Moment hierarchy for a compass–Heisenberg-type model on the doubled body-centred cubic lattice, K = (1, 1), J = 0.1

Spins 1/2 with Pauli matrices σ = (X, Y, Z) sit on the infinite doubled body-centred cubic lattice (two copies, or layers, joined site by site). Its 3D cell has two sites (A1, A2), and A1(1,0,0) is A1 shifted by (1,0,0) cells. Each cell's nine bonds form two symmetry classes:
class 1, K₁ = 1: x-bonds A1–A1(1,0,0), A1–A1(0,1,0), A1–A1(0,0,1), A1–A1(1,1,1), A2–A2(1,0,0), A2–A2(0,1,0), A2–A2(0,0,1), A2–A2(1,1,1) (in a layer, making separate nets)
class 2, K₂ = 1: y-bond A1–A2 (rungs, making dimers)
H = Σ K σᵞᵢσᵞⱼ + J Σ σᵢ·σⱼ counts each bond once, with J = 0.1. Here γ is the bond's own axis. Bound the ground-state energy per site, e.

Bounds and proved ranges are rounded outwards (lower ends down, upper ends up). Gaps and percentages come from the printed numbers.

Let k₁, k₂ be the means of ⟨σᵞσᵞ⟩ over each class and c₁, c₂ those of ⟨σ·σ⟩ over each class. Then e = 4k₁ + 0.5 k₂ + 0.4 c₁ + 0.05 c₂. One bond is diagonal in Bell states, with levels −1.3, −0.9, 1.1, 1.1. Term by term, e ≥ −(9/2) × 1.3 = −5.8500.

Any state bounds e from above. These repeat a unit along the given cell vectors, perhaps with commuting or disjoint gates on top, so that interval arithmetic can evaluate them on the infinite lattice.
optimized unit | repeated by | e ≤
four unentangled spins | (1,1,0) (1,0,1) (0,1,1) | −4.45 + 10⁻⁶
four spins with 18 commuting gates exp(−iθSᶻSᶻ), one a bond, in local axes | (1,1,0) (1,0,1) (0,1,1) | −4.4755
one 16-site cluster | (2,2,2) (1,0,−1) (0,2,0) | −4.4725
one 16-site cluster joined by four 4-site gates | (2,2,2) (1,0,−1) (0,2,0) | −4.4738

The matrix ⟨P†Q⟩ over any list of operators is positive semidefinite in every state. A ground state averaged over symmetries keeps its energy, so entries can be equated under translations and 96 point operations, and many vanish or coincide by spin symmetries and time reversal. Optimizing over the remaining entries, or moments, is a semidefinite program, whose dual certificate is verified in interval arithmetic. The list is centred on A1, with 1 included, and reach is the sum of an operator's sites' distances from the centre, in bonds. For example, with A1, A1(1,0,0), A2, A1(−1,0,0) as sites 0 to 3, the matrix's real part includes
P \ Q | X₀ | X₁ | X₂ | iZ₀Y₂ | iZ₀Y₃
X₀ | 1 | k₁ | ⟨X₀X₂⟩ | k₂ | ⟨Y₀Y₃⟩
X₁ | k₁ | 1 | ⟨X₁X₂⟩ | 0 | 0
X₂ | ⟨X₀X₂⟩ | ⟨X₁X₂⟩ | 1 | −⟨Z₀Z₂⟩ | 0
iZ₀Y₂ | k₂ | 0 | −⟨Z₀Z₂⟩ | 1 | ⟨Y₂Y₃⟩
iZ₀Y₃ | ⟨Y₀Y₃⟩ | 0 | 0 | ⟨Y₂Y₃⟩ | 1

rung | operators added (how many) | moments | e ≥ | relative gap to −4.4755 | uncertified k₁, k₂, c₁, c₂ | seconds
1 | X, Y, Z to reach 1 (30); H's own bond strings to reach 1 (27) | 18 | −4.5026 | 0.61% | −0.99, −0.14, −1.05, −1.25 | <0.1
2 | X, Y, Z to reach 2 (132) | 63 | −4.5026 | 0.61% | −0.99, −0.14, −1.05, −1.25 | <0.1
3 | other Pauli strings on bonds to reach 1 (54) | 63 | −4.4790 | 0.078% | −0.99, −0.08, −1.02, −1.15 | 0.1
4 | products of spins two steps apart to reach 2 (630) | 1014 | −4.4774 | 0.042% | −0.99, −0.07, −1.02, −1.14 | 3
5 | three-spin products to reach 2 (972) | 1014 | −4.4761 | 0.013% | −0.99, −0.07, −1.02, −1.14 | 5
Three-spin products live on connected triples.

Starting from rung 4's −4.4774, each group of operators is either dropped or extended by one shell, and the extensions' gains were used to choose rung 5:
operators | e ≥ if dropped | next reach (how many) | moments | e ≥ if extended
X, Y, Z | −4.4780 | 3 (378) | 1098 | −4.4769
H's own bond strings | −4.4789 | 3 (243) | 2148 | −4.4762
other Pauli strings on bonds | −4.4789 | 3 (486) | 2472 | −4.4769
products of spins two steps apart | −4.4790 | not run | – | –
three-spin products | absent | 2 (972) | 1014 | −4.4761

Rung 5 raises the −5.8500 found by hand to −4.4761, with a separate certificate that isn't printed. So −4.4761 ≤ e ≤ −4.4755. Minimizing and maximizing a mean under rung 4 and e ≤ −4.4755 bounds it too.
symmetry-averaged mean | rung 5, uncertified | best trial state | proved range
k₁ | −0.994 | −0.994 | −0.997 to −0.989
k₂ | −0.070 | −0.068 | −0.095 to −0.051
c₁ | −1.020 | −1.020 | not run
c₂ | −1.138 | −1.135 | −1.188 to −1.092

At other values of J, rung 4 and a state with commuting gates, its repeating unit and angles chosen afresh for each row, give these bounds, beside the rung's uncertified means:
J | e ≥ | e ≤ | relative gap | k₁ | k₂ | c₁ | c₂
−0.5 | −2.6470 | −2.4859 | 6.5% | −0.39 | −0.39 | 0.39 | 0.39
−0.3 | −3.0508 | −3.0400 | 0.36% | −0.96 | −0.10 | −0.83 | 0.96
−0.1 | −3.6754 | −3.6735 | 0.052% | −0.99 | −0.07 | −0.96 | 1.00
0.3 | −5.4247 | −5.4186 | 0.11% | −0.99 | −0.08 | −1.06 | −1.16
0.5 | −6.3945 | −6.3811 | 0.21% | −0.98 | −0.09 | −1.08 | −1.16
0.9 | −8.3741 | −8.3369 | 0.45% | −0.96 | −0.11 | −1.10 | −1.17